Building the Kantorovich potential of five electrons on 9 sites of a square lattice

A finite lattice model has five electrons, at most one per site. The sites are A (1,0), B (2,0), C (0,1), D (1,1), E (2,1), F (1,2), G (2,2), H (0,3), J (2,3):

    A B
  C D E
    F G
  H   J

The Coulomb pair energy 60/r is rounded to w = 60, 42, 30, 27, 21, 20, 19, 17 at squared distances r² = 1, 2, 4, 5, 8, 9, 10, 13. The mean occupations are ρ = A 0.45, B 0.8, C 0.55, D 0.8, E 0.45, F 0.55, G 0.5, H 0.5, J 0.4. A plan is a mixture of configurations (lists of occupied sites) with these means, and V is the least mean repulsion of any plan. No quantum state with these occupations has less.

The pair energies are
   B  C  D  E  F  G  H  J
A 60 42 60 42 30 27 19 19
B    27 42 60 27 30 17 20
C       60 30 42 27 30 21
D          60 60 42 27 27
E             42 60 21 30
F                60 42 42
G                   27 60
H                      30

Given any potential u on the sites, call a configuration's repulsion minus its sum of u its net energy. If c is the lowest of the 126 net energies, averaging gives V ≥ c + Σ u_i ρ_i. Start from u = 0. The lowest configuration is ACEHJ, so V ≥ c = 42 + 42 + 19 + 19 + 30 + 30 + 21 + 21 + 30 + 30 = 284.

If every lowest configuration has at most k electrons in a set S, but ρ(S) > k, raising u on S by δ gains δ(ρ(S) − k), until a fuller configuration ties. Each step scans many sets for an S with a large gain. It lists the configurations that are lowest, then one that ties with them soonest and its present net energy. A site written twice counts double, and is raised by 2δ.
1. S = DEFG has ρ = 2.3 but gets 1 from ACEHJ. AEFHJ has 2 there, at 317, so δ = 33. Now u = (0, 0, 0, 33, 33, 33, 33, 0, 0), c = 251, V ≥ 326.9.
2. S = ABCDF has ρ = 3.15 but gets 2 from ACEHJ, AEFHJ. BCDGH has 3 there, at 329 − 33 − 33 = 263, so δ = 12. Now u = (12, 12, 12, 45, 33, 45, 33, 0, 0), c = 227, V ≥ 340.7.
3. S = ABDE has ρ = 2.5 but gets at most 2 from ACEHJ, AEFHJ, BCDGH, BCFGH. BDEHJ has 3 there, at 334 − 12 − 45 − 33 = 244, so δ = 17. Now u = (29, 29, 12, 62, 50, 45, 33, 0, 0), c = 193, V ≥ 349.2.
4. S = ABCDEFGJ has ρ = 4.5 but gets 4 from ACEHJ, AEFHJ, BCDGH, BDEHJ. ACEFJ has 5 there, at 340 − 29 − 12 − 50 − 45 = 204, so δ = 11. Now u = (40, 40, 23, 73, 61, 56, 44, 0, 11), c = 149, V ≥ 354.7.
5. S = DEFG has ρ = 2.3 but gets at most 2 from ACEFJ, ACEHJ, AEFHJ, BCDGH, BDEHJ. BDFGH has 3 there, at 374 − 40 − 73 − 56 − 44 = 161, so δ = 12. Now u = (40, 40, 23, 85, 73, 68, 56, 0, 11), c = 125, V ≥ 358.3.
6. S = ABCDF has ρ = 3.15 but gets at most 3 from ACEFJ, AEFHJ, BCDGH, BDEHJ, BDFGH. BCDFJ has 4 there, at 368 − 40 − 23 − 85 − 68 − 11 = 141, so δ = 16. Now u = (56, 56, 39, 101, 73, 84, 56, 0, 11), c = 77, V ≥ 360.7.
7. S = DE has ρ = 1.25 but gets 1 from ACEFJ, BCDFJ, BCDGH, BDFGH. BDEFH has 2 there, at 398 − 56 − 101 − 73 − 84 = 84, so δ = 7. Now u = (56, 56, 39, 108, 80, 84, 56, 0, 11), c = 70, V ≥ 362.45.
8. S = ABEG has ρ = 2.2 but gets at most 2 from ACEFJ, BCDFJ, BCDGH, BDEFH, BDFGH. ABDGH has 3 there, at 351 − 56 − 56 − 108 − 56 = 75, so δ = 5. Now u = (61, 61, 39, 108, 85, 84, 61, 0, 11), c = 60, V ≥ 363.45.
9. S = ABCDE has ρ = 3.05 but gets at most 3 from ABDGH, ACEFJ, BCDGH, BDEFH, BDFGH. ABCEF has 4 there, at 402 − 61 − 61 − 39 − 85 − 84 = 72, so δ = 12. Now u = (73, 73, 51, 120, 97, 84, 61, 0, 11), c = 24, V ≥ 364.05.
10. S = BFGJ has ρ = 2.25 but gets 2 from ABCEF, ABDGH, ACEFJ, BCDGH, BDEFH. BCEFJ has 3 there, at 341 − 73 − 51 − 97 − 84 − 11 = 25, so δ = 1. Now u = (73, 74, 51, 120, 97, 85, 62, 0, 12), c = 22, V ≥ 364.3.
11. S = FG has ρ = 1.05 but gets 1 from ABCEF, ABDGH, ACEFJ, BCDGH, BCEFJ, BDEFH, BDEFJ. ABDFG has 2 there, at 438 − 73 − 74 − 120 − 85 − 62 = 24, so δ = 2. Now u = (73, 74, 51, 120, 97, 87, 64, 0, 12), c = 20, V ≥ 364.4.
12. S = ABCDFHJ has ρ = 4.05 but gets 4 from ABCEF, ABDFG, ABDGH, ACEFJ, BCDGH, BCEFJ, BDEFH, BDEFJ. ABDFJ has 5 there, at 387 − 73 − 74 − 120 − 87 − 12 = 21, so δ = 1. Now u = (74, 75, 52, 121, 97, 88, 64, 1, 13), c = 16, V ≥ 364.45.
13. S = ACDDE has ρ = 3.05 but gets at most 3 from ABCEF, ABDFG, ABDFJ, ABDGH, ACEFJ, BCDGH, BCEFJ, BDEFH, BDEFJ. BCDEF has 4 there, at 450 − 75 − 52 − 121 − 97 − 88 = 17, so δ = 1. Now u = (75, 75, 53, 123, 98, 88, 64, 1, 13), c = 13, V ≥ 364.5.

The lowest configurations can now be mixed into ρ, and such a plan attains the bound:
probability | configuration | repulsion | sum of u
0.3 | BCDGH | 27 + 42 + 30 + 17 + 60 + 27 + 30 + 42 + 27 + 27 = 329 | 316
0.2 | ACEFJ | 42 + 42 + 30 + 19 + 30 + 42 + 21 + 42 + 30 + 42 = 340 | 327
0.15 | ABDGH | 60 + 60 + 27 + 19 + 42 + 30 + 17 + 42 + 27 + 27 = 351 | 338
0.15 | BDEFJ | 42 + 60 + 27 + 20 + 60 + 60 + 27 + 42 + 30 + 42 = 410 | 397
0.05 | ABDFG | 60 + 60 + 30 + 27 + 42 + 27 + 30 + 60 + 42 + 60 = 438 | 425
0.05 | ABDFJ | 60 + 60 + 30 + 19 + 42 + 27 + 20 + 60 + 27 + 42 = 387 | 374
0.05 | BCDEF | 27 + 42 + 60 + 27 + 60 + 30 + 42 + 60 + 60 + 42 = 450 | 437
0.05 | BDEFH | 42 + 60 + 27 + 17 + 60 + 60 + 27 + 42 + 21 + 42 = 398 | 385
Hence V = 0.3·329 + 0.2·340 + 0.15·351 + 0.15·410 + 0.05·438 + 0.05·387 + 0.05·450 + 0.05·398 = 364.5, which is 63.36 below the mean field, Σ_{i<j} w_ij ρ_i ρ_j = 427.86. Relative to that 63.36, the gap was 127% initially, 24% after step 3, 3.2% after step 7, 0.32% after step 10 and 0.079% after step 12.

A state with this density exceeds V by its mean net energy above c. The next configurations are BCDFG (1 above), BCEFJ (1 above), ADEFJ (2 above), BCDEJ (2 above), BCDFJ (3 above) and ABCFG (4 above). So any state with this density, quantum or classical, whose repulsion is at most 364.6 has at least 90% of its probability on the nine lowest ones.